The Neumann gap of a polyomino of 24 squares

· · A B · · ·
· · · C · · ·
· · · D · E ·
· · F G H I ·
J K L M N O P
Q R S T · U V
W X · · · · ·

With ∂ψ/∂n = 0 on the boundary of these 24 unit squares, the continuum −∇² has λ₁ = 0. Bound λ₂. Where does the comparison with a graph lose?

Bounds are rounded outwards (lower ones down, upper ones up). Widths come from the printed bounds.

Let m be the mean of ψ on a square. Over adjacent pairs, Σ(m − m′)² ≤ ∫|∇ψ|², and the variance within the squares is at most ∫|∇ψ|²/π². Adding the variances between and within them gives 1/λ₂ ≤ 1/a + 1/π², where a is the gap of the squares' graph Laplacian.

Dropping FL, HN, IO, QR, RS, ST, UV and WX leaves a tree. Join every pair of squares by its path. By Cauchy–Schwarz, 24/a is at most the largest total length of the paths through one link.

link | smaller side | sizes | each side's summed distances to it | total length
GM | ABCDEFGHI | 9, 15 | 17, 38 | 9×15 + 15×17 + 9×38 = 732
LM | JKLQRSWX | 8, 16 | 16, 40 | 8×16 + 16×16 + 8×40 = 704
KL | JKQRWX | 6, 18 | 9, 57 | 6×18 + 18×9 + 6×57 = 612
MN | NOPUV | 5, 19 | 8, 51 | 5×19 + 19×8 + 5×51 = 502
DG | ABCD | 4, 20 | 6, 60 | 4×20 + 20×6 + 4×60 = 440
NO | OPUV | 4, 20 | 4, 70 | 4×20 + 20×4 + 4×70 = 440
CD | ABC | 3, 21 | 3, 80 | 3×21 + 21×3 + 3×80 = 366
JK | JQW | 3, 21 | 3, 78 | 3×21 + 21×3 + 3×78 = 360
GH | EHI | 3, 21 | 3, 64 | 3×21 + 21×3 + 3×64 = 318
BC | AB | 2, 22 | 1, 101 | 2×22 + 22×1 + 2×101 = 268
JQ | QW | 2, 22 | 1, 99 | 2×22 + 22×1 + 2×99 = 264
OP | PV | 2, 22 | 1, 91 | 2×22 + 22×1 + 2×91 = 248
HI | EI | 2, 22 | 1, 85 | 2×22 + 22×1 + 2×85 = 236
KR | RX | 2, 22 | 1, 81 | 2×22 + 22×1 + 2×81 = 228
AB | A | 1, 23 | 0, 123 | 23 + 123 = 146
QW | W | 1, 23 | 0, 121 | 23 + 121 = 144
PV | V | 1, 23 | 0, 113 | 23 + 113 = 136
EI | E | 1, 23 | 0, 107 | 23 + 107 = 130
RX | X | 1, 23 | 0, 103 | 23 + 103 = 126
OU | U | 1, 23 | 0, 93 | 23 + 93 = 116
LS | S | 1, 23 | 0, 71 | 23 + 71 = 94
FG | F | 1, 23 | 0, 69 | 23 + 69 = 92
MT | T | 1, 23 | 0, 63 | 23 + 63 = 86

So a ≥ 2/61 and λ₂ ≥ 0.0326. The full Laplacian has the diagonal (1, 2, 2, 2, 1, 2, 4, 3, 3, 2, 3, 4, 4, 3, 4, 2, 3, 4, 3, 2, 2, 2, 2, 2). With 0.109 taken off it, the pivots are 0.891, 0.769, 0.590, 0.196, 0.891, 1.89, −1.73, 3.47, 1.48, 1.89, 2.36, 3.07, 4.17, 2.40, 2.64, 1.51, 2.23, 2.70, 2.03, 1.06, 1.42, 0.124, 1.26, 0.0099. Only G's is negative, so a > 0.109 and λ₂ ≥ 0.107. From above, try a bilinear ψ with these corner values:

  ·   ·  24  23  22   ·   ·   ·
  ·   ·  24  21  20   ·   ·   ·
  ·   ·   ·  13  13   2   2   ·
  ·   ·  −1   3   4   2   2   ·
−11 −10  −5  −2   0   1   2   2
−11 −10  −8  −5  −2   1   2   2
−12 −11 −10  −6  −5   2   2   2
−12 −12 −12   ·   ·   ·   ·   ·

Summed from A to X, ∫|∇ψ|² = (34 + 30 + 340 + 544 + 0 + 196 + 136 + 48 + 4 + 6 + 96 + 108 + 76 + 34 + 6 + 0 + 12 + 28 + 88 + 52 + 4 + 0 + 4 + 16)/6 = 931/3, ∫ψ² = (19060 + 16656 + 10270 + 2722 + 144 + 154 + 124 + 132 + 112 + 3972 + 2496 + 954 + 220 + 16 + 84 + 144 + 4362 + 3436 + 1936 + 754 + 112 + 144 + 4972 + 4564)/36 = 19385/9 and ∫ψ = 3/4. Without its mean, ψ gives λ₂ ≤ 0.145. On triangles of diameter h, Crouzeix–Raviart elements with Liu's correction, and conforming linear ones, give these lower and upper bounds:

h | edges | lower | upper | width/upper | time
1 | 161 | 0.118 | 0.144 | 18% | 10 ms
1/2 | 610 | 0.1246 | 0.1345 | 7.4% | 30 ms
1/4 | 2372 | 0.1273 | 0.1313 | 3.0% | 60 ms
1/8 | 9352 | 0.1284 | 0.1300 | 1.2% | 0.5 s (also bounding λ₃ to λ₆)

Test each step on an accurate normalized trial state, of energy 0.1292 (uncertified). Its Σ(m − m′)² is 0.1104, which is 85% of that energy. Its means carry 99.0% of the norm, and their Rayleigh quotient on the graph is 0.112, against a ≈ 0.110. The largest jumps in m are 0.17 at CD, 0.16 at DG, 0.11 at BC and 0.076 at GM.